He₂³⁺ at a bond length of 1.5 in a magnetic field of 10: a moment bootstrap for the energy, and which identities to add

An electron moves around two fixed nuclei on the z axis: A, of charge 2, at z = −0.75, and B, of charge 2, at z = 0.75. Its distances are a from A, b from B and ρ from the axis. A magnetic field of strength 10 is parallel to z. In the symmetric gauge, and with spin left out, it adds 10²/8 times the squared distance from the axis. E is the lowest level with angular momentum 0 about the z axis. In atomic units, without the constant Coulomb energy between A and B,
  H = −∇²/2 + V, with V = −2/a − 2/b + 25ρ²/2.
A large variational calculation gives E ≈ −1.08038 (computed), and the continuum starts at 5. The task is to prove a lower bound without a basis set.

Use the prolate spheroidal coordinates λ = 2(a + b)/3 and μ = 2(a − b)/3, and let p = λ² − μ², so that λ ≥ 1, −1 ≤ μ ≤ 1 and V = 225(1 − μ²)(λ² − 1)/32 − 16λ/(3p). The lowest state is unique and has no nodes, so it is a function of λ and μ that is even in μ. With Δ = ∇²,
  |∇λ|² = 16(λ² − 1)/(9p), |∇μ|² = 16(1 − μ²)/(9p), ∇λ·∇μ = 0, Δλ = 32λ/(9p), Δμ = −32μ/(9p).

Let ψ be the lowest state, ⟨X⟩ the mean of X with weight |ψ|², and g = ∇ ln ψ. For any function f, ⟨f(H − E)⟩ = 0, which after integrating by parts reads
  ⟨f|g|²/2 + f(V − E) − Δf/4⟩ = 0.
For any vector field Y, integrating by parts gives
  ⟨Y·g + div Y/2⟩ = 0,
where div(h∇v) = ∇h·∇v + hΔv. Here Y and ∇f must stay bounded near the charges, have no jumps, and grow at most like a power, so that no boundary term is left. The bootstrap keeps a few of these identities, forgets that they come from a wave function, and allows any probability distribution of the configuration and of g that satisfies them. The bound is the lowest energy of any allowed distribution. An identity that this distribution already satisfies can't improve it alone. One that it violates may not either, if other distributions tie with it. To prove a bound, add the identities with multipliers, so that f and Y become sums. Completing the square in g gives
  ⟨f(V − E) − Δf/4 + div Y/2 − |Y|²/(2f)⟩ ≤ 0, provided that f ≥ 0.
So if the function in these brackets is nowhere negative with E₀ in place of E, then (E − E₀)⟨f⟩ ≥ 0, and E ≥ E₀. “Proved” means that this was verified rigorously for all configurations by Bernstein subdivision. Proved bounds are rounded down, and the gaps and their percentages come from the bounds and E as printed. Limits are for ε → 0⁺, and a vanishing probability can still add to a mean that is large there. The distributions are rounded, so they meet even the kept identities only to within about 3% of their terms.

Each round scans a list of 26 simple identities for single additions, taking each f with its matching Y. It also looks for groups, by adding all the identities up to some degree and, if they gain, dropping the least useful in turn. It sets aside additions that gain too little, are numerically doubtful, or would bring more than 6 new identities or 17 in all. Of the rest it keeps the one with the largest estimate of ln(old gap/new gap)/(n + 1), even if another has a better bound. Here n is the number of identities added, and the gap is to the computed E. Any other additions shown are picked afterwards, and only if their bounds are worse and don't nearly tie. The tests on the distributions also come afterwards, and play no part in the choice.

Start with (1) and (2):
  (1) f = 1: ⟨|g|²⟩/2 + 225⟨(1 − μ²)(λ² − 1)⟩/32 − 16⟨λ/p⟩/3 − E = 0.
  (2) Y = ∇λ: ⟨∇λ·g⟩ + 16⟨λ/p⟩/9 = 0.
With f = 1 and Y = 3∇λ, E ≥ −8 is proved, which leaves a gap of 6.9 to the computed E.
The allowed distribution with the lowest energy is about this one (computed), which no wave function has:
  probability 1 at λ = 1.5, μ = 1 (on the axis, 0.38 from B), with g = −3∇λ
  probability 3.6ε at λ = 1 + ε, μ = 1 (at B), with g = −3∇λ

Round 1. Some of the candidate identities, tested on this distribution with E = −8:
  (3) Y = μ∇μ: ⟨μ∇μ·g⟩ + 8⟨1/p⟩/9 − 8⟨μ²/p⟩/3 = 0.
    Here the left side is 0 + 2.31 − 6.93 ≈ −4.62.
  (4) f = λ: ⟨λ|g|²⟩/2 − 8⟨λ/p⟩/9 − 16⟨λ²/p⟩/3 + 225⟨λ(1 − μ²)(λ² − 1)⟩/32 − E⟨λ⟩ = 0.
    Here the left side is 12.0 − 2.7 − 19.2 + 0 + 12.0 ≈ 2.1.
  (5) Y = λ∇λ: ⟨λ∇λ·g⟩ + 8⟨λ²/p⟩/3 − 8⟨1/p⟩/9 = 0.
    Here the left side is −8.00 + 9.60 − 2.31 ≈ −0.71.
  (6) Y = λ²μ∇μ: ⟨λ²μ∇μ·g⟩ + 8⟨λ²/p⟩/9 − 8⟨λ²μ²/p⟩/3 = 0.
    Here the left side is 0 + 3.20 − 9.60 ≈ −6.40.
  (7) f = μ²: ⟨μ²|g|²⟩/2 − 8⟨(1 − μ²)/p⟩/9 + 16⟨μ²/p⟩/9 − 16⟨λμ²/p⟩/3 + 225⟨μ²(1 − μ²)(λ² − 1)⟩/32 − E⟨μ²⟩ = 0.
    Here the left side is 8.0 + 0 + 4.6 − 16.0 + 0 + 8.0 ≈ 4.6.
  (8) Y = μ²∇λ: ⟨μ²∇λ·g⟩ + 16⟨λμ²/p⟩/9 = 0.
    Here the left side is −5.33 + 5.33 ≈ 0.00.
Adding identities to those kept so far would give (computed):
  (3): E ≥ −3.6
  (4) and (5): no gain (meaning under about 1% of what is left to gain)
  (6): E ≥ −2.5
  (7) and (8): E ≥ −4.7
Keep (6). With f = 1 and Y = 2.38∇λ − 1.5λ²μ∇μ, E ≥ −2.49 is proved, which leaves a gap of 1.4.
The allowed distribution with the lowest energy is about this one (computed), which no wave function has:
  probability 0.66 at λ = 1, μ = 0.33 (between A and B, 0.50 from B), with g = −2.38∇λ + 0.5∇μ
  probability 0.34 at λ = 5, μ = 1 (on the axis, 3.0 from B), with g = −2.4∇λ + 37.5∇μ

Round 2. Some of the candidate identities, tested on this distribution with E = −2.49:
  (8) as above.
    Here the left side is −1.45 + 0.27 ≈ −1.18.
  (7) as above.
    Here the left side is 1.76 − 0.59 + 0.17 − 0.81 + 0 + 1.03 ≈ 1.56.
  (9) f = λ²: ⟨λ²|g|²⟩/2 − 8⟨(λ² − 1)/p⟩/9 − 16⟨λ²/p⟩/9 − 16⟨λ³/p⟩/3 + 225⟨λ²(1 − μ²)(λ² − 1)⟩/32 − E⟨λ²⟩ = 0.
    Here the left side is 43.7 − 0.3 − 1.9 − 13.4 + 0 + 22.8 ≈ 50.9.
  (10) Y = λ²∇λ: ⟨λ²∇λ·g⟩ + 32⟨λ³/p⟩/9 − 16⟨λ/p⟩/9 = 0.
    Here the left side is −36.3 + 8.9 − 1.4 ≈ −28.8.
  (4) as above.
    Here the left side is 8.85 − 0.72 − 5.84 + 0 + 5.88 ≈ 8.17.
  (5) as above.
    Here the left side is −7.25 + 2.92 − 0.67 ≈ −5.00.
Adding identities to those kept so far would give (computed):
  (7) and (8): E ≥ −1.80
  (9) and (10): E ≥ −2.35
  (4) and (5): E ≥ −2.35
Keep (7) and (8). Leaving one of them out would give, for example (computed):
  (8) alone: E ≥ −2.28
  (7) alone: E ≥ −1.89
With f = 1 + 0.9μ² and Y = (3.9 − 0.6μ²)∇λ − 1.72λ²μ∇μ, E ≥ −1.83 is proved, which leaves a gap of 0.75.
The allowed distribution with the lowest energy is about this one (computed), which no wave function has:
  probability 0.698 at λ = 1.196, μ = 0.76 (0.33 from B), with g = −2.34∇λ + 1.23∇μ
  probability 0.21 at λ = 1.185, μ = 0 (in the midplane), with g = −3.9∇λ
  probability 0.092 at λ = 1.7, μ = 1 (on the axis, 0.53 from B), with g = −1.74∇λ + 2.62∇μ

Round 3. Some of the candidate identities, tested on this distribution with E = −1.83:
  (3) as above.
    Here the left side is 0.57 + 0.90 − 1.39 ≈ 0.08.
  (4) as above.
    Here the left side is 4.00 − 1.10 − 8.11 + 1.77 + 2.27 ≈ −1.17.
  (5) as above.
    Here the left side is −2.73 + 4.06 − 0.90 ≈ 0.43.
  (11) Y = λμ∇μ: ⟨λμ∇μ·g⟩ + 8⟨λ/p⟩/9 − 8⟨λμ²/p⟩/3 = 0.
    Here the left side is 0.69 + 1.10 − 1.73 ≈ 0.06.
  (9) as above.
    Here the left side is 5.0 − 0.4 − 2.7 − 10.1 + 2.1 + 2.9 ≈ −3.2.
  (10) as above.
    Here the left side is −3.51 + 6.71 − 2.20 ≈ 1.00.
  (12) Y = μ³∇μ: ⟨μ³∇μ·g⟩ + 8⟨μ²/p⟩/3 − 40⟨μ⁴/p⟩/9 = 0.
    Here the left side is 0.33 + 1.39 − 1.43 ≈ 0.29.
Adding identities to those kept so far would give (computed):
  (3), (4), (5), (9) and (11): E ≥ −1.26
  (3): E ≥ −1.70
  (9) and (10): no gain
  (12): E ≥ −1.70
  (4) and (5): no gain
Keep (3), (4), (5), (9) and (11). Leaving one of them out would give, for example (computed):
  (3), (4), (5) and (9) alone: E ≥ −1.37
  (3), (4), (5) and (11) alone: E ≥ −1.69
With f = 1 − 0.663λ + 0.2λ² + 0.47μ² and Y = (1.184 + 0.54λ − 0.008μ²)∇λ + (−4.2μ + 8λμ − 4.56λ²μ)∇μ, E ≥ −1.267 is proved, which leaves a gap of 0.19.
The allowed distribution with the lowest energy is about this one (computed), which no wave function has:
  probability 0.563 at λ = 1.165, μ = 0.8 (0.27 from B), with g = −2.26∇λ + 1.07∇μ
  probability 0.16 at λ = 1.35, μ = 0 (in the midplane), with g = −4.07∇λ
  probability 0.13 at λ = 1, μ = 0.44 (between A and B, 0.42 from B), with g = −2.74∇λ + 0.53∇μ
  probability 0.11 at λ = 1.771, μ = 0.86 (0.68 from B), with g = −2.67∇λ + 4.66∇μ
  probability 0.037 at λ = 2.2, μ = 1 (on the axis, 0.90 from B), with g = −2.4∇λ + 8.85∇μ

Round 4. Some of the candidate identities, tested on this distribution with E = −1.267:
  (10) as above.
    Here the left side is −4.71 + 7.03 − 2.31 ≈ 0.01.
  (13) Y = λμ³∇μ: ⟨λμ³∇μ·g⟩ + 8⟨λμ²/p⟩/3 − 40⟨λμ⁴/p⟩/9 = 0.
    Here the left side is 0.44 + 1.86 − 1.98 ≈ 0.32.
  (12) as above.
    Here the left side is 0.35 + 1.54 − 1.61 ≈ 0.28.
Adding identities to those kept so far would give (computed):
  (10): E ≥ −1.250
  (13): E ≥ −1.184
  (12): E ≥ −1.188
Keep (13). With f = 1 − 0.62λ + 0.17λ² + 0.279μ² and Y = (1.419 + 0.4λ − 0.56μ²)∇λ + (−4.32μ + 7λμ − 3.7115λ²μ + 0.2λμ³)∇μ, E ≥ −1.188 is proved, which leaves a gap of 0.11.
The allowed distribution with the lowest energy is about this one (computed), which no wave function has:
  probability 0.436 at λ = 1.2, μ = 0.7 (0.38 from B), with g = −2.55∇λ + 1.26∇μ
  probability 0.17 at λ = 1, μ = 0.44 (between A and B, 0.42 from B), with g = −2.83∇λ + 0.72∇μ
  probability 0.17 at λ = 1.422, μ = 0.45 (0.73 from B), with g = −3.61∇λ + 1.57∇μ
  probability 0.078 at λ = 2, μ = 0.93 (0.80 from B), with g = −2.55∇λ + 6.58∇μ
  probability 0.077 at λ = 1.15, μ = 1 (on the axis, 0.11 from B), with g = −1.67∇λ + 1.2∇μ
  probability 0.042 at λ = 1.216, μ = 0.87 (0.26 from B), with g = −2.09∇λ + 1.37∇μ
  probability 0.027 at λ = 2.2, μ = 1 (on the axis, 0.90 from B), with g = −2.4∇λ + 8.73∇μ

Round 5. Some of the candidate identities, tested on this distribution with E = −1.188:
  (14) Y = λ²μ²∇λ: ⟨λ²μ²∇λ·g⟩ + 32⟨λ³μ²/p⟩/9 − 16⟨λμ²/p⟩/9 = 0.
    Here the left side is −3.04 + 4.17 − 1.29 ≈ −0.16.
  (15) f = λ³: ⟨λ³|g|²⟩/2 − 8⟨λ(λ² − 1)/p⟩/3 − 8⟨λ³/p⟩/3 − 16⟨λ⁴/p⟩/3 + 225⟨λ³(1 − μ²)(λ² − 1)⟩/32 − E⟨λ³⟩ = 0.
    Here the left side is 12.8 − 1.9 − 5.4 − 14.1 + 5.8 + 3.0 ≈ 0.2.
  (16) Y = λ³∇λ: ⟨λ³∇λ·g⟩ + 40⟨λ⁴/p⟩/9 − 8⟨λ²/p⟩/3 = 0.
    Here the left side is −7.8 + 11.8 − 4.3 ≈ −0.3.
  (10) as above.
    Here the left side is −4.92 + 7.16 − 2.32 ≈ −0.08.
  (12) as above.
    Here the left side is 0.27 + 1.59 − 1.87 ≈ −0.01.
Adding identities to those kept so far would give (computed):
  (14): E ≥ −1.165
  (15) and (16): E ≥ −1.181
  (10): E ≥ −1.174
  (12): no gain
Keep (14). With f = 1 − 0.452λ + 0.123λ² + 0.298μ² and Y = (1.381 + 0.93λ − 0.69μ² − 0.14λ²μ²)∇λ + (−5μ + 8λμ − 4.301λ²μ + 0.26λμ³)∇μ, E ≥ −1.167 is proved, which leaves a gap of 0.087.
The allowed distribution with the lowest energy is about this one (computed), which no wave function has:
  probability 0.493 at λ = 1.227, μ = 0.73 (0.37 from B), with g = −2.59∇λ + 1.38∇μ
  probability 0.2 at λ = 1, μ = 0.44 (between A and B, 0.42 from B), with g = −2.95∇λ + 0.76∇μ
  probability 0.14 at λ = 1.471, μ = 0.44 (0.77 from B), with g = −3.88∇λ + 1.65∇μ
  probability 0.091 at λ = 2.04, μ = 0.96 (0.81 from B), with g = −2.44∇λ + 6.76∇μ
  probability 0.076 at λ = 1.14, μ = 1 (on the axis, 0.11 from B), with g = −1.66∇λ + 1.24∇μ

Round 6. Some of the candidate identities, tested on this distribution with E = −1.167:
  (10) as above.
    Here the left side is −4.91 + 7.20 − 2.35 ≈ −0.06.
  (17) Y = μ⁵∇μ: ⟨μ⁵∇μ·g⟩ + 40⟨μ⁴/p⟩/9 − 56⟨μ⁶/p⟩/9 = 0.
    Here the left side is 0.15 + 1.93 − 2.21 ≈ −0.13.
  (18) f = μ⁴: ⟨μ⁴|g|²⟩/2 − 16⟨μ²(1 − μ²)/p⟩/3 + 32⟨μ⁴/p⟩/9 − 16⟨λμ⁴/p⟩/3 + 225⟨μ⁴(1 − μ²)(λ² − 1)⟩/32 − E⟨μ⁴⟩ = 0.
    Here the left side is 1.26 − 0.95 + 1.54 − 2.81 + 0.40 + 0.36 ≈ −0.20.
  (19) Y = μ⁴∇λ: ⟨μ⁴∇λ·g⟩ + 16⟨λμ⁴/p⟩/9 = 0.
    Here the left side is −0.908 + 0.938 ≈ 0.030.
Adding identities to those kept so far would give (computed):
  (10): E ≥ −1.163
  (17): E ≥ −1.148
  (18) and (19): E ≥ −1.157
Keep (17). With f = 1 − 0.453λ + 0.11λ² + 0.118μ² and Y = (1.5406 + 0.71λ − 1.085μ² − 0.12λ²μ²)∇λ + (−4.3μ + 6λμ − 3.184λ²μ + 0.6λμ³ − 0.2μ⁵)∇μ, E ≥ −1.151 is proved, which leaves a gap of 0.071.
The allowed distribution with the lowest energy is about this one (computed), which no wave function has:
  probability 0.301 at λ = 1.167, μ = 0.91 (0.19 from B), with g = −1.86∇λ + 1.51∇μ
  probability 0.26 at λ = 1.273, μ = 0.57 (0.53 from B), with g = −3.17∇λ + 1.42∇μ
  probability 0.2 at λ = 1, μ = 0.35 (between A and B, 0.49 from B), with g = −3.13∇λ + 0.74∇μ
  probability 0.15 at λ = 1.472, μ = 0.57 (0.68 from B), with g = −3.52∇λ + 1.96∇μ
  probability 0.047 at λ = 2.07, μ = 0.93 (0.86 from B), with g = −2.56∇λ + 6.73∇μ
  probability 0.042 at λ = 2.1, μ = 1 (on the axis, 0.83 from B), with g = −2.17∇λ + 7.18∇μ

Round 7. Some of the candidate identities, tested on this distribution with E = −1.151:
  (15) as above.
    Here the left side is 12.8 − 1.9 − 5.4 − 14.3 + 5.7 + 2.9 ≈ −0.2.
  (16) as above.
    Here the left side is −7.7 + 11.9 − 4.3 ≈ −0.1.
  (10) as above.
    Here the left side is −4.94 + 7.23 − 2.34 ≈ −0.05.
  (20) f = λμ²: ⟨λμ²|g|²⟩/2 − 8⟨λ(1 − μ²)/p⟩/9 + 8⟨λμ²/p⟩/9 − 16⟨λ²μ²/p⟩/3 + 225⟨λμ²(1 − μ²)(λ² − 1)⟩/32 − E⟨λμ²⟩ = 0.
    Here the left side is 2.93 − 0.51 + 0.66 − 4.97 + 1.10 + 0.77 ≈ −0.02.
  (21) Y = λμ²∇λ: ⟨λμ²∇λ·g⟩ + 8⟨λ²μ²/p⟩/3 − 8⟨μ²/p⟩/9 = 0.
    Here the left side is −1.93 + 2.49 − 0.54 ≈ 0.02.
Adding identities to those kept so far would give (computed):
  (15) and (16): E ≥ −1.133
  (10): E ≥ −1.147
  (20) and (21): no gain
Keep (15) and (16). Leaving one of them out would give, for example (computed):
  (15) alone: E ≥ −1.135
With f = 1 + 0.9λ − 0.48λ² + 0.414μ² + 0.09λ³ and Y = (1.757 + 3.8λ − 1.657μ² + 0.02λ³ − 0.9λ²μ²)∇λ + (−9.6μ + 15λμ − 8.751λ²μ + 1.4λμ³ − 0.5μ⁵)∇μ, E ≥ −1.136 is proved, which leaves a gap of 0.056.
The allowed distribution with the lowest energy is left out, because once rounded it would make an addition that gains look useless.

Round 8. Adding identities to those kept so far would give (computed):
  (12): E ≥ −1.133
  (10): E ≥ −1.129
  (19): E ≥ −1.114
Keep (19). With f = 1 + 0.65λ − 0.35λ² + 0.25μ² + 0.07λ³ and Y = (1.608 + 3.3λ − 2.148μ² + 0.07λ³ − λ²μ² + μ⁴)∇λ + (−6μ + 10λμ − 6.965λ²μ + 1.6λμ³ − 0.5μ⁵)∇μ, E ≥ −1.117 is proved, which leaves a gap of 0.037.

With 16 identities, the gap is 0.53% of the first one, and 0.60% of the binding energy.